LiB⁷⁺ at a bond length of 1: finding a lower bound with a short, complete proof

An electron moves around two fixed nuclei on the z axis: A, of charge 5, at z = −0.5, and B, of charge 3, at z = 0.5. The boron nucleus is A, not B. The electron's distances are a from A and b from B. E is the ground-state energy. In atomic units, without the constant Coulomb energy between A and B,
  H = −∇²/2 + V, with V = −5/a − 3/b.
A large variational calculation gives a computed E, which guides the searches but is not used in the proofs. The task is to prove a lower bound without a basis set, and to find an upper bound.

Use the prolate spheroidal coordinates λ = a + b and μ = a − b, and let p = λ² − μ², so that λ ≥ 1, −1 ≤ μ ≤ 1 and V = 4μ/p − 16λ/p. The lowest state is unique and has no nodes, so it is a function of λ and μ. With Δ = ∇²,
  |∇λ|² = 4(λ² − 1)/p, |∇μ|² = 4(1 − μ²)/p, ∇λ·∇μ = 0, Δλ = 8λ/p, Δμ = −8μ/p.

The local energy of φ = exp(−S) is
  W = Hφ/φ = V + ΔS/2 − |∇S|²/2.
For any state ψ of this form, integration by parts gives ⟨ψ|H − W|ψ⟩ = ∫|∇ψ − ψ∇φ/φ|²/2 ≥ 0, so E ≥ inf W (Barta's inequality). Here S must be finite inside the region. It may have cusps, but no kink across a surface, which would add a delta function to W. To be checked by hand, the proof must be short, so allow at most 20 terms in the numerator of W minus a constant, as one fraction in λ and μ. Limits are for ε → 0⁺. Proved bounds are rounded outwards, the window comes from the printed bounds, and its percentage is rounded up.

A beam search adds simple terms to S one at a time, within that limit, with constants sized from the variational calculation. At each step it keeps up to three forms of S, judged by their gap to the computed E and the length of the numerator, and in all it tries about 30. The steps below retrace the start of the winning form, and show in hindsight that all but the last fall short of the final bound. Each new term is compared with others that are picked afterwards, from those that do clearly worse, or from the best few of those that are too long for the search.

Start with S = αλ + βμ, for which
  W = −2α²(λ² − 1)/p − 2β²(1 − μ²)/p + 4(α − 4)λ/p + 4(1 − β)μ/p.
A search over simple configurations finds a few that bound inf W from above.
  At λ = 1, μ = ε − 1 (at A), εW tends to C₁ = 2α + 2β − 10, which must not be negative.
  At λ = 1, μ = 1 − ε (at B), εW tends to C₂ = 2α − 2β − 6, which must not be negative.
  At λ = 1.5, μ = 1 (on the axis, 0.25 from B), W is W₁ = −2α² + 24α/5 − 16β/5 − 16.
So inf W ≤ W₁ + 13C₁/5 + C₂ = −2α² + 12α − 48 = −30 − 2(α − 3)². Whatever the coefficients, that is at most −30.

Some candidates for a term γf, with all the coefficients optimized (computed):
  f | terms in the numerator | best γ | inf W
  ln(3 + λ) | 11 | no gain (meaning under about 1% of what is left to gain)
  1/(1.5 + μ) | 17 | −0.81 | −21.0
  μ⁴/λ² | 15 | −0.57 | −20.1
  ln(2 − μ) | 11 | 4.5 | −15.9
  μ/λ | 12 | no gain
  μ²/(1 + μ²) | 21 | −2.3 | −18.3
Another candidate within the limit, 1/(2 − μ), does better at this step. But the winning form has f = ln(2 − μ), for which Δf = (8μ/(2 − μ) − 4(1 − μ²)/(2 − μ)²)/p, so that S = αλ + βμ + γ ln(2 − μ).
The winning form has one more term, 1/(2 − μ), which raises inf W to about −15.78 (computed). But no short proof is found beyond this step, so stop here.
This step's optimum has α ≈ 2.61, β ≈ 3.96 and γ ≈ 4.50. To leave room to round the coefficients, aim for E ≥ −16. No short proof of that is found, so settle for E ≥ −16.1. The best bound proved along the way is E ≥ −15.8, with S = 13λ/5 + 41μ/15 − 17 ln(2 − μ)/15 − 6/(2 − μ), but its proof is not short enough to check by hand.

Round the coefficients to fractions one at a time, optimizing the rest again. Repeat with larger denominators, and keep the shortest proof found. With S = 21λ/8 + 95μ/24 + 9 ln(2 − μ)/2,
  p(V + 16.1) = 161λ²/10 − 16λ + 4μ − 161μ²/10
  pΔS/2 = 21λ/2 − 95μ/6 + 18μ/(2 − μ) − 9(1 − μ²)/(2 − μ)²
  p|∇S|²/2 = 441(λ² − 1)/32 + 2(1 − μ²)(95/24 − 9/(2(2 − μ)))²
The variables separate, as p(W + 16.1) = F + G with
  F = 441/32 − 11λ/2 + 371λ²/160
  G = −71μ/6 − 161μ²/10 + 18μ/(2 − μ) − 9(1 − μ²)/(2 − μ)² − 2(1 − μ²)(95/24 − 9/(2(2 − μ)))²
Numerically, F is lowest near λ = 1.19, at 10.52, and G near μ = −0.86, at −10.39. As p > 0, it is enough to prove F ≥ 10.46 and G ≥ −10.46.
Clearing the denominators of F,
  N = 800(F − 10.46) = 2657 − 4400λ + 1855λ²
Put λ = 1 + w, with w ≥ 0. Then
  N = 112 − 690w + 1855w²
Rounding each coefficient down gives N ≥ 10Q, where
  Q = 11 − 69w + 180w²
    Its terms come closest to cancelling near w = 0.25, so try simple squares, including some that are small there, and choose among them by linear programming:
    = 10(1 − 4w)² + 1 + 11w + 20w²
Clearing the denominators of G,
  M = 7200(2 − μ)²(10.46 + G) = 68348 + 6652μ − 169893μ² − 11020μ³ + 109705μ⁴
Put μ = 1 − 2v, with 0 ≤ v ≤ 1. Then
  M = 3792 − 145252v + 1821108v² − 3422400v³ + 1755280v⁴
    Its terms come closest to cancelling near v = 0.93, so try simple squares, including some that are small there, and choose among them by linear programming:
    = 20(10 − 201v + 209v²)² + 1630(1 − 20v + 19v²)² + 5987v²(6 − 7v)² + (1 − v²)(117 + 332v + 133v²) + 45 + 16v
In the final forms, every term is a product of squares and of factors that are nonnegative in the allowed ranges, so W ≥ −16.1 everywhere, and E ≥ −16.1.

For an upper bound, try ψ = P exp(−S), with S = αλ and P a polynomial. With the parameters optimized (computed), a constant polynomial gives −11.631. Add up to three more terms, one at a time, for as long as each closes at least 5% of the gap to the computed E and leaves the working short.
For the first of them, 10 candidates are tried. The best, and a few of those that do clearly worse, would give:
  μ: −13.364
  μ⁴: −12.560
  μ³: −12.859
  λ: −11.632
Keep μ.
The other nine are tried for the next term, and are listed in the same way:
  λ³: −13.364
  μ⁴: −14.826
  μ²: −14.996
Keep μ².
The other eight are tried for the next term, and are listed in the same way:
  λ³: −14.996
  λ²μ²: −14.996
  μ⁴: −15.045
  λ²: −14.996
  μ³: −15.459
Keep μ³.

Take S = 13λ/5 and P = 1 − 2μ + 4μ² − 3μ³. By the variational principle E ≤ ⟨WP² + |∇P|²/2⟩/⟨P²⟩, where ⟨X⟩ is the mean of X with weight exp(−2S). Here
  W = V + ΔS/2 − |∇S|²/2 = 2(169 − 70λ + 50μ − 169λ²)/(25p)
  P² = 1 − 4μ + 12μ² − 22μ³ + 28μ⁴ − 24μ⁵ + 9μ⁶
  |∇P|²/2 = 2(4 − 32μ + 96μ² − 112μ³ − 19μ⁴ + 144μ⁵ − 81μ⁶)/p
The volume element is proportional to λ² − μ², with μ from −1 to 1 and λ from 1 to ∞. Every integrand is then a polynomial times exp(−kλ), and the integrals Aₙ of λⁿ exp(−kλ) obey Aₙ = A₀ + nAₙ₋₁/k.
With the exact means, ⟨P²⟩ ≈ 8.53407 and ⟨WP² + |∇P|²/2⟩ ≈ −131.919, which proves E ≤ −15.457.

Together, −16.1 ≤ E ≤ −15.457, a window of 0.643. The continuum starts at 0, so the state is bound, and the window is at most 4.2% of its binding energy.